Strictly correlated electrons in Be⁻ 1s² (2s,2p)³

In the continuum and atomic units, Be⁻ is given a spherical model density ρ by Slater's rules, with ζ rounded to two decimals. Each shell's radial distribution is ∝ r²ⁿ exp(−2ζr): 1s² has n = 1, ζ = 4 − 0.3 = 3.7; (2s,2p)³ has n = 2, ζ = (4 − 2·0.35 − 2·0.85)/2 → 0.8. Pairs at distance d repel with w = 1/d. V is the least mean repulsion of any plan, a joint distribution of the 5 positions with density ρ.

Bounds on V are rounded outwards (lower ones down, upper ones up), and percentages come from the printed numbers. Lieb and Oxford's integral is replaced by an upper bound.

Per electron, the shells have
shell | ⟨1/r⟩ | ⟨r⟩ | ⟨r²⟩ | mean 1/d with itself and later shells
1s | 3.70 | 0.405 | 0.219 | 2.312, 0.3989
2sp | 0.400 | 3.12 | 11.7 | 0.2906
The Hartree energy is U = ½∬ρρ/d ≈ 2·2.312 + 6·0.3989 + 4.5·0.2906 ≈ 8.33. The unrounded terms give 8.326473, which is used below.

A first bound uses only ∫r²ρ ≈ 2·0.219 + 3·11.71875 ≈ 35.6. As Σ_{i<j} d² = 5Σ|r_i|² − |Σr_i|², the mean d² of the 10 pairs is at most (1/2)·35.6 = 17.8, and since w is falling and convex in d², V is at least 10 times w at that d²: V ≥ 2.37.

Lieb and Oxford's inequality gives V ≥ U − 1.68∫ρ^(4/3) ≥ U − 1.68·3.306 ≥ 2.77.

Upper bounds. The mean number N(r) within r is 1, 2, … at r = 0.361, 0.949, 2.38, 3.54. Cut ρ into 2000 thin shells of equal weight, deal them into 400 equally likely configurations, optimize each one's angles and rotate it at random. Placing electrons at N(r) = t, 1 + t, 2 + t, … for 0 < t < 1 gives V ≤ 4.23436, the zigzag t, 2 − t, 2 + t, 4 − t, 4 + t gives 4.08513, and annealing the deal gives 4.08123 (5 s).

Lower bounds. Suppose w ≥ g = u(r) + u(r′) + Σ_{l≤L} K_l(r, r′) P_l(cos θ) at all radii and mutual angles θ, where each kernel K_l is positive semidefinite. Summed over all pairs and self-pairs, its term is a sum of squared multipole moments, which average at least those of ρ (zero for l > 0). So V ≥ 4∫ρu + ½∬ρρK₀ − ½Σ∫ρK_l(r, r). A semidefinite program finds g in 18 radial splines, and interval arithmetic checks it everywhere, lowering it slightly where needed. Gaps to the best plan are relative to U − V ≈ 4.25:
L | unknowns | V ≥ | gap | time | g at r = r′ = 1.8
0 | 171 | 3.76558 | 7.4% | 8 s | 0.278
1 | 342 | 4.07893 | 0.054% | 13 s | 0.364 + 0.090 cos θ
2 | 513 | no gain | 0.054% | 15 s | 0.364 + 0.089 cos θ
3 | 684 | no gain | 0.054% | 18 s | 0.364 + 0.089 cos θ
4 | 855 | 4.07894 | 0.054% | 22 s | 0.364 + 0.089 cos θ
Terms of g under 0.0005 in size are left out.

So 4.07894 ≤ V ≤ 4.08123, and rounding outwards, −4.24754 ≤ V − U ≤ −4.24524. What follows is uncertified. The point-charge-plus-continuum model of V − U, −1.451∫ρ^(4/3) + 0.005317∫|∇ρ|²/ρ^(4/3) ≈ −4.7917 + 0.6035 = −4.1882, is too shallow, missing that bracket by 1.3% of U − V.

The bound's derivative approximates the Kantorovich potential v = δV/δρ; a trap −v would balance the repulsion. The last three columns are averages over the best plan, for an electron at r and for the count within r:
r | N(r) | ρ | v − v(5.4) | r² × outward force | distance to nearest neighbour | count's variance
0.15 | 0.20 | 11 | 3.09 | 0.03 | 0.84 | 0.16
0.26 | 0.61 | 4.7 | 2.92 | 0.12 | 0.74 | 0.24
0.38 | 1.07 | 1.9 | 2.69 | 0.29 | 0.72 | 0.06
0.55 | 1.55 | 0.56 | 2.35 | 0.57 | 0.77 | 0.25
1 | 2.03 | 0.041 | 1.65 | 1.30 | 1.0 | 0.03
1.8 | 2.49 | 0.019 | 0.940 | 2.00 | 1.8 | 0.25
2.4 | 3.02 | 0.013 | 0.641 | 2.33 | 2.4 | 0.08
2.9 | 3.48 | 0.0085 | 0.466 | 2.55 | 2.9 | 0.25
3.4 | 3.90 | 0.0052 | 0.332 | 2.74 | 3.4 | 0.28
4.2 | 4.40 | 0.0022 | 0.170 | 3.03 | 4.2 | 0.27
5.4 | 4.79 | 0.00054 | 0 | 3.37 | 5.1 | 0.16

How closely the rounded series for g follow w at r = r′ = 1.8:
θ | w | L = 1 | L = 2 | L = 4
15° | 2.128 | 0.451 | 0.450 | 0.450
30° | 1.073 | 0.442 | 0.441 | 0.441
45° | 0.726 | 0.428 | 0.427 | 0.427
60° | 0.556 | 0.409 | 0.409 | 0.409
75° | 0.456 | 0.387 | 0.387 | 0.387
90° | 0.393 | 0.364 | 0.364 | 0.364
105° | 0.350 | 0.341 | 0.341 | 0.341
120° | 0.321 | 0.319 | 0.320 | 0.320
150° | 0.288 | 0.286 | 0.287 | 0.287
180° | 0.278 | 0.274 | 0.275 | 0.275

Each program's dual is a relaxed pair distribution. In any plan 5 + 2⟨Σ_{i<j} P_l(cos θ)⟩ is a mean square, but these distributions need to keep it nonnegative only for l ≤ L:
l | L = 1 | L = 2 | L = 4 | plan
1 | 0.2 | 0.2 | 0.2 | 0.2
2 | 2.0 | 1.9 | 1.9 | 1.9
3 | 5 | 5 | 5 | 6
4 | 8 | 7 | 7 | 7
5 | 4 | 3 | 3 | 4
6 | 6 | 6 | 6 | 7

Some of the plan's configurations, as radii and angles from the outermost, with their repulsion before rounding:
8.6 at 0°, 2.4 at 145°, 1.3 at 93°, 0.77 at 33°, 0.11 at 170°: repulsion 3.98
5.9 at 0°, 2.6 at 124°, 1.6 at 105°, 0.62 at 48°, 0.18 at 130°: repulsion 4.07
4.8 at 0°, 2.8 at 119°, 1.8 at 111°, 0.53 at 67°, 0.23 at 107°: repulsion 4.09
4.2 at 0°, 2.5 at 116°, 2.3 at 115°, 0.45 at 77°, 0.28 at 98°: repulsion 4.09
3.5 at 0°, 2.9 at 118°, 2.3 at 119°, 0.39 at 87°, 0.33 at 89°: repulsion 4.09